When does the finite-range well r²(1 − r²)³ first bind in two dimensions, |m| = 1? Pointwise and averaged bounds

Take H = −∇² − g v(r) (ħ = 1, mass ½) in the continuum in two dimensions, with v(r) = r²(1 − r²)³ for r < 1 and v = 0 beyond. Bound states with |m| = 1 appear at g = g₁, g₂, …. Write the radial function at zero energy as r f, and bound g₁ by iterating from f₀ = 1. Compare the start 1 − r⁴/3, and the case of |m| = 2.

Bounds are rounded outwards (lower ones down, upper ones up), and Temple's parameter ρ is rounded down. Errors and gaps come from the printed numbers.

Let h = Gf be the bounded solution of −h″ − 3h′/r = v f on r ≤ 1 with h′(1) = −2h(1), which joins on to the radial function 1/r outside. G has a positive kernel and eigenvalues 1/gⱼ, so g₁ lies between the extremes of f/Gf for any positive f (Collatz–Wielandt). Put fₙ₊₁ = Gfₙ.

v f₀ = r² − 3r⁴ + 3r⁶ − r⁸
f₁ = 1/80 − r⁴/24 + r⁶/16 − 3r⁸/80 + r¹⁰/120
f₀/f₁ has its minimum 1/(1/80) = 80 at r = 0, and has its maximum 1/(1/240) = 240 at r = 1.
v f₁ = r²/80 − 3r⁴/80 − r⁶/240 + 7r⁸/40 − 7r¹⁰/20 + 7r¹²/20 − r¹⁴/5 + r¹⁶/16 − r¹⁸/120
f₂ = 7/57600 − r⁴/1920 + r⁶/1280 + r⁸/19200 − 7r¹⁰/4800 + r¹²/480 − r¹⁴/640 + r¹⁶/1440 − r¹⁸/5760 + r²⁰/52800
f₁/f₂ has its minimum (1/80)/(7/57600) = 720/7 ≈ 102.86 at r = 0, and has its maximum (1/240)/(23/633600) = 2640/23 ≈ 114.78 at r = 1.
v f₂ = 7r²/57600 − 7r⁴/19200 − r⁶/6400 + r⁸/450 − 37r¹⁰/9600 + r¹²/800 + 7r¹⁴/1200 − 47r¹⁶/3840 + 377r¹⁸/28800 − 13r²⁰/1440 + 221r²²/52800 − 403r²⁴/316800 + 73r²⁶/316800 − r²⁸/52800
f₃ = 109/96768000 − 7r⁴/1382400 + 7r⁶/921600 + r⁸/512000 − r¹⁰/54000 + 37r¹²/1612800 − r¹⁴/179200 − 7r¹⁶/345600 + 47r¹⁸/1382400 − 377r²⁰/12672000 + 13r²²/760320 − 17r²⁴/2534400 + 31r²⁶/17740800 − 73r²⁸/266112000 + r³⁰/50688000
f₂/f₃ has its minimum (7/57600)/(109/96768000) = 11760/109 ≈ 107.89 at r = 0, and has its maximum (23/633600)/(1/3024000) = 2415/22 ≈ 109.77 at r = 1. Then f₄ is found in the same way, but not written out.

G is symmetric, so aᵢ₊ⱼ = ∫₀¹ r³ v fᵢ fⱼ dr depends only on i + j, and each aₖ/aₖ₊₁ is a Rayleigh quotient above g₁.
a₀ = 1/6 − 3/8 + 3/10 − 1/12 = 1/120 ≈ 0.008333333
a₁ = 1/480 − 3/640 − 1/2400 + 7/480 − 1/40 + 7/320 − 1/90 + 1/320 − 1/2640 = 23/316800 ≈ 0.00007260101, a₀/a₁ = 2640/23 ≈ 114.7826
a₂ = 1/1512000 ≈ 6.613757×10⁻⁷, a₁/a₂ = 2415/22 ≈ 109.7727
a₃ = 191/31518720000 ≈ 6.059891×10⁻⁹, a₂/a₃ = 145920/1337 ≈ 109.1399
a₄ ≈ 5.557224×10⁻¹¹, a₃/a₄ = 6952400/63757 ≈ 109.0453

Temple's inequality needs a number ρ ≤ g₂. Here Tr G = ∫₀¹ r v dr/2 = 1/80 = 0.0125, so g₁ ≤ a₁/a₂ ≤ 109.8 gives g₂ ≥ 1/(1/80 − 1/109.8) ≥ 294. With ρ = 294, g₁ ≥ (ρaₖ₊₁ − aₖ)/(ρaₖ₊₂ − aₖ₊₁) if the numerator is positive, and k = 0 gives about 0.0130114/0.000121843. The row for fₙ gives the extremes of fₙ₋₁/fₙ, and then Temple's lower and Rayleigh's upper bound from the unrounded moments up to a₂ₙ, each pair with its relative gap.

iterate | least ratio | greatest | gap/g₁ | Temple | Rayleigh | gap/g₁
f₁ | 80 | 240 | 147% | 106.7 | 109.78 | 2.8%
f₂ | 102.8 | 114.8 | 11% | 108.989 | 109.046 | 0.052%
f₃ | 107.8 | 109.78 | 1.8% | 109.02667 | 109.02808 | 0.0013%
f₄ | 108.83 | 109.14 | 0.28% | 109.027596 | 109.027633 | 0.000034%

A validated node count gives 109.0276203 < g₁ < 109.0276204, and g₂ ≈ 676.9. Measured from the middle of that interval, the last step divided the least ratio's error by 6.2 and Rayleigh's by 36. Knowing g₂ ≥ 676 would raise Temple's bound at f₂ to 109.02708, and cut its error from 0.035% to 0.00050%.

Starting instead from f₀ = 1 − r⁴/3:
v f₀ = r² − 3r⁴ + 8r⁶/3 − r¹⁰ + r¹²/3
f₁ = 1/84 − r⁴/24 + r⁶/16 − r⁸/30 + r¹²/168 − r¹⁴/672
f₀/f₁ has its minimum 1/(1/84) = 84 at r = 0, and has its maximum (2/3)/(13/3360) = 2240/13 ≈ 172.31 at r = 1.
v f₁ = r²/84 − r⁴/28 − r⁶/168 + 59r⁸/336 − 83r¹⁰/240 + 79r¹²/240 − 263r¹⁴/1680 + 47r¹⁶/3360 + 5r¹⁸/224 − r²⁰/96 + r²²/672
f₂ = 61/532224 − r⁴/2016 + r⁶/1344 + r⁸/13440 − 59r¹⁰/40320 + 83r¹²/40320 − 79r¹⁴/53760 + 263r¹⁶/483840 − 47r¹⁸/1209600 − r²⁰/19712 + r²²/50688 − r²⁴/419328
f₁/f₂ has its minimum (1/84)/(61/532224) = 6336/61 ≈ 103.87 at r = 0, and has its maximum (13/3360)/(5899/172972800) = 669240/5899 ≈ 113.45 at r = 1.
a₀ = 1/6 − 3/8 + 7/30 + 1/12 − 17/126 + 1/48 + 1/54 − 1/180 = 109/15120 ≈ 0.007208995
a₁ = 5821/90810720 ≈ 0.00006410036, a₀/a₁ = 654654/5821 ≈ 112.4642
a₂ = 587/1002798720 ≈ 5.853617×10⁻⁷, a₁/a₂ = 7520732/68679 ≈ 109.5056
So a₁/a₂ gives g₁ ≤ 109.51, an error of 0.44% instead of 0.69%, and f₁/f₂ lies between 103.8 and 113.5, a gap of 8.9% instead of 11%.

For |m| = 2, the radial function is r²f, −h″ − 5h′/r = v f with h′(1) = −4h(1), and aᵢ₊ⱼ = ∫₀¹ r⁵ v fᵢ fⱼ dr. From f₀ = 1:
v f₀ = r² − 3r⁴ + 3r⁶ − r⁸
f₁ = 1/160 − r⁴/32 + r⁶/20 − r⁸/32 + r¹⁰/140
f₀/f₁ has its minimum 1/(1/160) = 160 at r = 0, and has its maximum 1/(1/1120) = 1120 at r = 1.
v f₁ = r²/160 − 3r⁴/160 − r⁶/80 + 11r⁸/80 − 11r¹⁰/40 + 79r¹²/280 − 37r¹⁴/224 + 59r¹⁶/1120 − r¹⁸/140
f₂ = 121/4515840 − r⁴/5120 + r⁶/3200 + r⁸/7680 − 11r¹⁰/11200 + 11r¹²/7680 − 79r¹⁴/70560 + 37r¹⁶/71680 − 59r¹⁸/443520 + r²⁰/67200
f₁/f₂ has its minimum (1/160)/(121/4515840) = 28224/121 ≈ 233.26 at r = 0, and has its maximum (1/1120)/(7/2534400) = 15840/49 ≈ 323.27 at r = 1.
a₀ = 1/8 − 3/10 + 1/4 − 1/14 = 1/280 ≈ 0.003571429
a₁ = 7/633600 ≈ 0.00001104798, a₀/a₁ = 15840/49 ≈ 323.2653
a₂ ≈ 3.875313×10⁻⁸, a₁/a₂ = 33959744/119121 ≈ 285.0861
a₃ ≈ 1.395242×10⁻¹⁰, a₂/a₃ ≈ 277.7520
a₄ ≈ 5.055674×10⁻¹³, a₃/a₄ ≈ 275.9755
Tr G² = 41/2822400 ≈ 0.000014527 and g₁ ≤ a₁/a₂ ≤ 285.1 allow ρ = 670. Temple's quotient at f₂ is about (5.47281×10⁻⁸)/(1.99206×10⁻¹⁰), so the moments give 274.73 ≤ g₁ ≤ 275.98, while f₁/f₂ lies between 233 and 324. These gaps are 0.45% and 33% of the node count's g₁ ≈ 275.3.